Glauber dynamics of a lattice gas on the kagome lattice

Every site of the kagome lattice (each site has 4 neighbours) has a particle (●) or none (○). A configuration's weight has a factor 1/4 per bond with both ends occupied and 1/3 per particle. At rate 1 each site is redrawn given the rest. Bound the generator's least nonzero decay rate Δ, for all large periodic systems whose sides are multiples of 6 cells.

All bounds and ranges are rounded outwards (lower limits down, upper ones up). The percentage width comes from the printed bounds.

Dobrushin's bound. A one-site difference between two coupled copies heals at rate 1. It spreads to a neighbour no faster than its influence, the total variation by which it changes that neighbour's law. So Δ ≥ 1 − Σ influence. Throughout, outside neighbours are treated as independent, even if shared or adjacent, which only adds cases. A site's law, as one neighbour (the partner) changes, with one row for each value of its odds:
other neighbours | odds ●:○ without the partner | P(●) if the partner is ●, ○ | influence (decimals rounded up)
●●● | 1:192 | 1/769, 1/193 | 0.0039
●●○ | 1:48 | 1/193, 1/49 | 144/9457
●○○ | 1:12 | 1/49, 1/13 | 36/637
○○○ | 1:3 | 1/13, 1/4 | 9/52
Here 1 − (4·9/52) gives Δ ≥ 4/13.

Pairs. Minus the generator is a sum H of projectors hₓ = 1 − (conditional average over site x), which commute unless adjacent, so H² ≥ H + Σ{h,h′} over bonds. Also {h,h′} ≥ −c(h + h′), with c the two sites' maximal correlation given the rest. The largest distinct values:
their odds without each other | joint weights | c²
1:3, 1:3 | [[1,12], [12,36]] | 108²/(13·48·13·48) = 81/2704
So the largest c equals the largest influence, and this gains nothing on Dobrushin.

The coefficient of h may depend on the other sites, which h leaves alone. An exact check shows {h,h′} + ah + a′h′ ≥ 0 with these a, listed by the site's odds without its partner, for partner ●, ○:
1:192 → 0.12, 0.01; 1:48 → 0.2, 0.02; 1:12 → 0.28, 0.06; 1:3 → 0.44, 0.15
Over its bonds, a site's a add up to 4·0.12 = 0.48 amid ●●●●; 0.01 + 3·0.2 = 0.61 amid ●●●○; 2·0.02 + 2·0.28 = 0.6 amid ●●○○; 3·0.06 + 0.44 = 0.62 amid ●○○○; 4·0.15 = 0.6 amid ○○○○. The largest possible sum is 0.62, so Δ ≥ 0.38.

Clusters. A semidefinite program shares the products in H² among the bonds and the connected sets of k sites, so that each set's Σb{h,h′} + Σah is ≥ 0 for every boundary. Then Δ ≥ 1 − Σa, summed over the sets that contain a site.
k | shapes | boundary cases | Δ ≥ (each a constant) | Δ ≥ (each a depends on the neighbours) | unknowns in the latter | seconds
2 | 1 | 10 | 0.307 | 0.413 | 8 | 0.02
3 | 2 | 50 | 0.654 | 0.676 | 37 | 0.1
4 | 2 | 136 | 0.660 | 0.679 | 68 | 1
5 | 4 | 517 | 0.677 | 0.696 | 154 | 35
Without the positive products of non-neighbours, k = 5 gives 0.679.

Upper bound. Δ ≤ ⟨H²⟩/⟨H⟩ for any test function. Take Σεₓuₓ, with u = 1, 0 on ●, ○ and ε having phases in multiples of π/3 whose differences have mean cosine −1/2 (averaging over the pattern's symmetric images gives every such bond that mean). With dₓ = hₓuₓ, the ratio is 1 + 2Σ_bonds Re(ε*ε′)⟨dd′⟩/Σ_sites |ε|²⟨d²⟩. Each average lies between its extremes over all boundary conditions of a surrounding patch:
patch | ⟨d²⟩ | ⟨dd′⟩ | Δ ≤
7 sites (0.01 s) | 0.109 to 0.165 | 0.0134 to 0.0267 | 0.838
10 sites (0.01 s) | 0.109 to 0.148 | 0.0135 to 0.0232 | 0.818
14 sites (0.02 s) | 0.111 to 0.126 | 0.0137 to 0.0192 | 0.783
20 sites (0.4 s) | 0.117 to 0.125 | 0.0143 to 0.0164 | 0.772
Per cell, the last is 1 + (−6·0.0143)/(3·0.125). So 0.696 ≤ Δ ≤ 0.772, a width of 9.8% of the upper bound.